3-state Potts model on the centred rectangular lattice, with J₁, J₂, J₃, J₄ and J₅

The infinite centred rectangular lattice consists of the integer points (x, y) with x + y even, with metric R² = x² + 2y². Each site has one of 3 colours s, and H = Σ J δ(sᵢ, sⱼ), counting each pair once, with couplings labelled by symmetry class.

class | R² | example | pairs per site
1 | 3 | (0,0) to (1,1) | 2
2 | 4 | (0,0) to (2,0) | 1
3 | 8 | (0,0) to (0,2) | 1
4 | 11 | (0,0) to (3,1) | 2
5 | 12 | (0,0) to (2,2) | 2

Bound the ground-state energy per site, E₀, for (J₁, J₂, J₃, J₄, J₅) = (−3, −1, 1, 1, 1), (20, 18, 10, 3, 4) and (−20, 3, 3, −18, 18).

With spatial averages P = ⟨δ(sᵢ, sⱼ)⟩, the energy per site is E = 2J₁P₁ + J₂P₂ + J₃P₃ + 2J₄P₄ + 2J₅P₅. An inequality that holds in every state of a small cluster can be averaged over all the cluster's symmetry images. That makes it a linear constraint on these moments in any configuration, periodic or not. Below, a, b, c, … are the values on a cluster's sites, in order, and brackets give the classes of their pairs. Each step adds a constraint that the last optimum violates, and minimizes E again. The steps were picked from a wider search, with the final certificate known.

For (−3, −1, 1, 1, 1), E = −6P₁ − P₂ + P₃ + 2P₄ + 2P₅. Term by term, E ≥ −7 at the moments (P₁, P₂, P₃, P₄, P₅) = (1, 1, 0, 0, 0).
On the straight row a (0,0), b (1,1), c (2,2) [ab, bc in class 1; ac in 5], weights 1, −1, 1 give ⟨Σ N²⟩ = 3 − 4P₁ + 2P₅ ≥ 1, or L₁ = 1 − 2P₁ + P₅ ≥ 0. Here N is the total weight of the sites of one colour, and 3 integers with a given sum have the least Σ N² when as equal as possible. It was −1 at the last optimum; now linear programming gives E ≥ −5 at (1, 1, 0, 0, 1).
On the triangle a (0,0), b (1,1), c (0,2) [ab, bc in 1; ac in 3], weights 1, −1, 1 give ⟨Σ N²⟩ = 3 − 4P₁ + 2P₃ ≥ 1, or L₂ = 1 − 2P₁ + P₃ ≥ 0. It was −1; now E ≥ −4 at (1, 1, 1, 0, 1).
On (−2,0), (0,0), (1,1) [bc in 1; ab in 2; ac in 4], weights 1, −1, 1 give ⟨Σ N²⟩ = 3 − 2P₁ − 2P₂ + 2P₄ ≥ 1, or L₃ = 1 − P₁ − P₂ + P₄ ≥ 0. It was −1; now E ≥ −7/2 at (1/2, 1/2, 0, 0, 0).
On a (0,0), b (1,1), c (3,1), d (0,2) [ab, bd in 1; bc in 2; ad in 3; ac, cd in 4], weights 1, −1, 1, 1 give ⟨Σ N²⟩ = 4 − 4P₁ − 2P₂ + 2P₃ + 4P₄ ≥ 1+1, or L₄ = 1 − 2P₁ − P₂ + P₃ + 2P₄ ≥ 0. It was −1/2; now E ≥ −3 at (1, 0, 1, 0, 1).
The certificate is E + 3 = 2L₁ + L₄, in which no term is negative. From above, a search of periodic cells suggests colour 1 where y ≡ 0, 1 mod 4; otherwise colour 2 (4-site cell). Per cell 4 of 8, 4 of 4, 0 of 4, 4 of 8 and 0 of 8 pairs are alike, and the moments are (1/2, 1, 0, 1/2, 0), so E₀ = −3.
Relative to the ordering energy (a uniformly random configuration’s energy minus this one’s), −2/3 + 3 = 7/3, the gap went 171%, 86%, 43%, 21%, 0, and dropping one constraint reopens it to 86% (L₁) or 21% (L₄). The simpler choice of colour 1 everywhere has moments (1, 1, 1, 1, 1), so the certificate's nonzero term is L₄ = 1, and it lies 1 above the lower bound.

For (20, 18, 10, 3, 4), E = 40P₁ + 18P₂ + 10P₃ + 6P₄ + 8P₅. With L₁ to L₄, E ≥ 0 at (0, 0, 0, 0, 0).
On the rhombus a (1,−1), b (0,0), c (2,0), d (1,1) [ab, ac, bd, cd in 1; bc in 2; ad in 3], unit weights give ⟨Σ N²⟩ = 4 + 8P₁ + 2P₂ + 2P₃ ≥ 4+1+1, or L₅ = −1 + 4P₁ + P₂ + P₃ ≥ 0. It was −1; now E ≥ 10 at (0, 0, 1, 0, 0).
On a (−1,−1), b (0,0), c (2,0), d (1,1) [ab, bd, cd in 1; bc in 2; ac in 4; ad in 5], unit weights give ⟨Σ N²⟩ = 4 + 6P₁ + 2P₂ + 2P₄ + 2P₅ ≥ 4+1+1, or L₆ = −1 + 3P₁ + P₂ + P₄ + P₅ ≥ 0. It was −1; now E ≥ 23/2 at (1/4, 0, 0, 1/4, 0).
On the rectangle a (0,0), b (2,0), c (0,2), d (2,2) [ab, cd in 2; ac, bd in 3; ad, bc in 5], unit weights give ⟨Σ N²⟩ = 4 + 4P₂ + 4P₃ + 4P₅ ≥ 4+1+1, or L₇ = −1 + 2P₂ + 2P₃ + 2P₅ ≥ 0. It was −1; now E ≥ 90/7 at (3/14, 0, 1/7, 0, 5/14).
On the parallelogram a (0,0), b (2,0), c (−1,1), d (1,1) [ac, ad, bd in 1; ab, cd in 2; bc in 4], unit weights give ⟨Σ N²⟩ = 4 + 6P₁ + 4P₂ + 2P₄ ≥ 4+1+1, or L₈ = −1 + 3P₁ + 2P₂ + P₄ ≥ 0. It was −5/14; now E ≥ 150/11 at (2/11, 5/22, 1/22, 0, 5/22).
On a (0,0), b (2,0), c (3,1), d (0,2) [bc in 1; ab in 2; ad in 3; ac, cd in 4; bd in 5], unit weights give ⟨Σ N²⟩ = 4 + 2P₁ + 2P₂ + 2P₃ + 4P₄ + 2P₅ ≥ 4+1+1, or L₉ = −1 + P₁ + P₂ + P₃ + 2P₄ + P₅ ≥ 0. It was −7/22; now E ≥ 41/3 at (1/6, 1/6, 1/6, 1/6, 1/6).
On a (0,0), b (2,0), c (−1,1), d (1,1), e (0,2) [ac, ad, bd, ce, de in 1; ab, cd in 2; ae in 3; bc in 4; be in 5], unit weights give ⟨Σ N²⟩ = 5 + 10P₁ + 4P₂ + 2P₃ + 2P₄ + 2P₅ ≥ 4+4+1, or L₁₀ = −2 + 5P₁ + 2P₂ + P₃ + P₄ + P₅ ≥ 0. It was −1/3; now E ≥ 61/4 at (1/8, 0, 1/2, 7/8, 0).
On a (0,0), b (2,0), c (1,1), d (0,2), e (2,2) [ac, bc, cd, ce in 1; ab, de in 2; ad, be in 3; ae, bd in 5], unit weights give ⟨Σ N²⟩ = 5 + 8P₁ + 4P₂ + 4P₃ + 4P₅ ≥ 4+4+1, or L₁₁ = −1 + 2P₁ + P₂ + P₃ + P₅ ≥ 0. It was −1/4; now E ≥ 31/2 at (1/4, 0, 0, 1/4, 1/2).
The certificate is E − 31/2 = 2L₅ + (1/2)L₇ + 6L₁₀ + L₁₁ + 2P₂. Take colour 1 where 3x + 2y ≡ 0, 1, 3, 10 mod 12; colour 2 for 2, 4, 5, 7; otherwise colour 3 (12-site cell). Per cell 6 of 24, 0 of 12, 0 of 12, 6 of 24 and 12 of 24 pairs are alike, which matches the optimum, so E₀ = 31/2.
Relative to the ordering energy, 82/3 − 31/2 = 71/6, the gap went 131%, 46%, 34%, 22%, 16%, 15%, 2.1%, 0, and dropping one constraint reopens it to 13% (L₅), 7.0% (L₁₀) or 2.1% (L₁₁). Dropping just L₇ costs nothing. For general couplings the multipliers are J₃ − 2J₅ on L₅, (2J₃ + 3J₄ − J₁ − 2J₅)/2 on L₇, 2J₄ on L₁₀, J₁ − 2J₃ − 5J₄ + 4J₅ on L₁₁ and J₂ − J₃ − 2J₄ on P₂. Varying J₂ alone, the proof holds for J₂ ≥ 16.

For (−20, 3, 3, −18, 18), E = −40P₁ + 3P₂ + 3P₃ − 36P₄ + 36P₅. With L₁ to L₁₁, E ≥ −109/2 at (1/2, 0, 1/2, 1, 0).
On (1,−1), (0,0), (3,1) [ab in 1; bc in 4; ac in 5], weights 1, −1, 1 give ⟨Σ N²⟩ = 3 − 2P₁ − 2P₄ + 2P₅ ≥ 1, or L₁₂ = 1 − P₁ − P₄ + P₅ ≥ 0. It was −1/2; now E ≥ −38 at (1/2, 0, 0, 1, 1/2).
On the sites of L₃, weights 1, 1, −1 give ⟨Σ N²⟩ = 3 − 2P₁ + 2P₂ − 2P₄ ≥ 1, or L₁₃ = 1 − P₁ + P₂ − P₄ ≥ 0. It was −1/2; now E ≥ −112/3 at (7/12, 1/6, 1/6, 7/12, 1/6).
On the sites of L₉, weights 1, 1, −1, 1 give ⟨Σ N²⟩ = 4 − 2P₁ + 2P₂ + 2P₃ − 4P₄ + 2P₅ ≥ 1+1, or L₁₄ = 1 − P₁ + P₂ + P₃ − 2P₄ + P₅ ≥ 0. It was −1/4; now E ≥ −110/3 at (2/3, 1/3, 1/3, 2/3, 1/3).
On a (0,0), b (2,0), c (−1,1), d (1,1), e (0,2), f (2,2) [ac, ad, bd, ce, de, df in 1; ab, cd, ef in 2; ae, bf in 3; bc, cf in 4; af, be in 5], weights 1, 1, −1, −1, 1, 1 give ⟨Σ N²⟩ = 6 − 12P₁ + 6P₂ + 4P₃ − 4P₄ + 4P₅ ≥ 1+1, or L₁₅ = 2 − 6P₁ + 3P₂ + 2P₃ − 2P₄ + 2P₅ ≥ 0. It was −1; now E ≥ −36 at (1/2, 2/3, 0, 2/3, 1/6).
On (0,0), (3,1), (0,2) [ac in 3; ab, bc in 4], weights 1, −1, 1 give ⟨Σ N²⟩ = 3 + 2P₃ − 4P₄ ≥ 1, or L₁₆ = 1 + P₃ − 2P₄ ≥ 0. It was −1/3, but (1/2, 2/3, 0, 1/2, 0) still reaches −36.
On a (1,−1), b (0,0), c (2,0), d (3,1), e (0,2), with [ab] for δ(a, b), add these lines, whose means follow the arrows:
  −([ab] + [ac]) − 2[cd] → −4P₁
  [bc] → P₂
  2[be] → 2P₃
  −2([bd] + [de]) → −4P₄
  2([ad] + [ce]) → 4P₅
Over 3⁵ states the least sum is −3, so L₁₇ = 3 − 4P₁ + P₂ + 2P₃ − 4P₄ + 4P₅ ≥ 0. It was −1/3; now E ≥ −215/6 at (7/12, 2/3, 1/6, 7/12, 1/6).
On a (1,−1), b (0,0), c (2,0), d (−1,1), e (0,2), f (2,2), g (1,3), add:
  −([ab] + [ac] + [eg] + [fg]) − 4([bd] + [de]) → −12P₁
  [bc] + [ef] → 2P₂
  2([be] + [cf]) → 4P₃
  −4([cd] + [df]) → −8P₄
  2([ad] + [bf] + [ce] + [dg]) → 8P₅
Over 3⁷ states the least sum is −8, so L₁₈ = 4 − 6P₁ + P₂ + 2P₃ − 4P₄ + 4P₅ ≥ 0. It was −1/6; now E ≥ −143/4 at (1/2, 1/2, 1/4, 5/8, 1/8).
The certificate is E + 143/4 = (63/2)L₁₂ + (3/4)L₁₅ + (1/4)L₁₇ + (1/2)L₁₈. Take colour 1 at (0,0), (2,0), (3,1), (1,5); colour 2 at (0,−2), (1,−1), (3,3), (0,4); otherwise colour 3, with periods (4,0), (2,6) (12-site cell). Per cell 12 of 24, 6 of 12, 3 of 12, 12 of 24 and 0 of 24 pairs are alike, and the moments are (1/2, 1/2, 1/4, 1/2, 0), so E₀ = −143/4.
Relative to the ordering energy, −34/3 + 143/4 = 293/12, the gap went 77%, 9.2%, 6.5%, 3.8%, 1.0%, 1.0%, 0.34%, 0, and dropping one constraint reopens it to 58% (L₁₂), 3.1% (L₁₅), 0.20% (L₁₇) or 0.34% (L₁₈). The simpler choice of colour 1 where y ≡ 0, 1 mod 4; otherwise colour 2 (4-site cell) has moments (1/2, 1, 0, 1/2, 0), so the certificate's nonzero term is L₁₅ = 1, and it lies (3/4)·1 = 3/4 above the lower bound.

The searches whose results were kept took 0.5 s.